Proving the ground-state spin of a ring of 7 sites as a hopping varies

The seven sites have one orbital each, and the seven bonds are 1–2–…–7 and 1–7. The Hamiltonian is H = −t Σ hᵢⱼ + U Σ nᵢ↑nᵢ↓, where hᵢⱼ = Σσ (c†ᵢσ cⱼσ + h.c.) hops along a bond. Here t = 1 and U = 12, so energies are in units of t.

Let H(λ) be this Hamiltonian with the hopping on 1–2, 1–7 and 2–3 multiplied by λ. E(S) is the finite model's lowest energy with eight electrons and total spin S. Which spin is lowest at each point of 0.4 ≤ λ ≤ 2?

Lower bounds are rounded down, intervals where the spin is proved are rounded inwards, and those that contain a crossing outwards. Percentages come from the printed intervals.

Values on a grid prove nothing in between, but each E is a minimum of functions linear in λ, and so is concave. It therefore lies above the chord through any two lower bounds, between their points, and below the straight line ⟨H(λ)⟩ of any one trial state, whose slope is that state's hopping energy on the scaled bonds per unit λ. The lower bounds below come from verified Cholesky factorizations (the numbers of multiplets are 490 for S = 0 and 588 for S = 1; 2.0 s in all), and the lines from the lowest state at each point, rounded upwards.

λ | E(0) ≥ | line above E(0) | E(1) ≥ | line above E(1) | other spins ≥
0.4 | 9.4742 | 9.6823 − 0.5199λ | 9.5128 | 9.6702 − 0.3933λ | 9.7449
0.6 | 9.3436 | 9.8146 − 0.7848λ | 9.3883 | 9.9233 − 0.8915λ | 9.7176
0.76 | 9.2016 | 9.9536 − 0.9893λ | 9.2098 | 10.2181 − 1.3265λ | 9.6850
0.8 | 9.1610 | 9.9929 − 1.0397λ | 9.1548 | 10.2928 − 1.4223λ | 9.6746
1 | 8.9272 | 11.0949 − 2.1676λ | 8.8274 | 10.6621 − 1.8345λ | 9.5980
1.26 | 8.2973 | 11.4719 − 2.5193λ | 8.2951 | 11.1153 − 2.2381λ | 9.0322
1.3 | 8.1960 | 11.5076 − 2.5472λ | 8.2046 | 11.1805 − 2.2891λ | 8.9362
1.5 | 7.6733 | 11.6893 − 2.6773λ | 7.7239 | 11.4856 − 2.5077λ | 8.4331
2 | 6.2648 | 12.1527 − 2.9438λ | 6.3695 | 12.1265 − 2.8784λ | 7.0508

The lines above E(0) from λ = 1.5 and 2 meet at λ ≈ 1.73884, at a height of 7.0339. The nearest rival chord, under E(1), is at 7.0769 there and clears both ends too, so S = 0 on that whole interval. Between λ = 1.5 and 1.3, the chord under E(1) minus the line 11.6893 − 2.6773λ above E(0) goes from 0.05055 to −0.00421, which gives S = 0 from 1.5 down to 1.316. Between λ = 0.8 and 0.76, the chord under E(0) minus the line 10.2928 − 1.4223λ above E(1) goes from 0.00604 to −0.010252, which gives S = 1 from 0.8 down to 0.7852. The points were chosen one at a time, each near the middle of a long stretch that was still open. Using every interval's chords and the lines from its two ends, they decide this much:

point added | proved | share of the range left open
0.4 and 2 | S = 0 on (0.4, 0.42) and (1.9, 2) | 93%
1 | S = 0 on (0.4, 0.46) and (1.79, 2); S = 1 on (0.9, 1.12) | 69%
1.5 | S = 0 on (0.4, 0.46) and (1.4, 2); S = 1 on (0.9, 1.14) | 44%
0.6 | S = 0 on (0.4, 0.67) and (1.4, 2); S = 1 on (0.88, 1.14) | 29%
1.3 | S = 0 on (0.4, 0.67) and (1.29, 2); S = 1 on (0.88, 1.24) | 16%
0.8 | S = 0 on (0.4, 0.75) and (1.29, 2); S = 1 on (0.79, 1.24) | 5.6%
1.26 | S = 0 on (0.4, 0.75) and (1.27, 2); S = 1 on (0.789, 1.266) | 2.7%
0.76 | S = 0 on (0.4, 0.781) and (1.2697, 2); S = 1 on (0.7852, 1.2668) | 0.44%

The singlet and the triplet cross somewhere in 0.7810 ≤ λ ≤ 0.7852. At λ = 0.8 their lines' slopes are −1.0397 and −1.4223, so raising λ favours the triplet. The triplet and the singlet cross somewhere in 1.2668 ≤ λ ≤ 1.2697. At λ = 1.26 their lines' slopes are −2.2381 and −2.5193, so raising λ favours the singlet.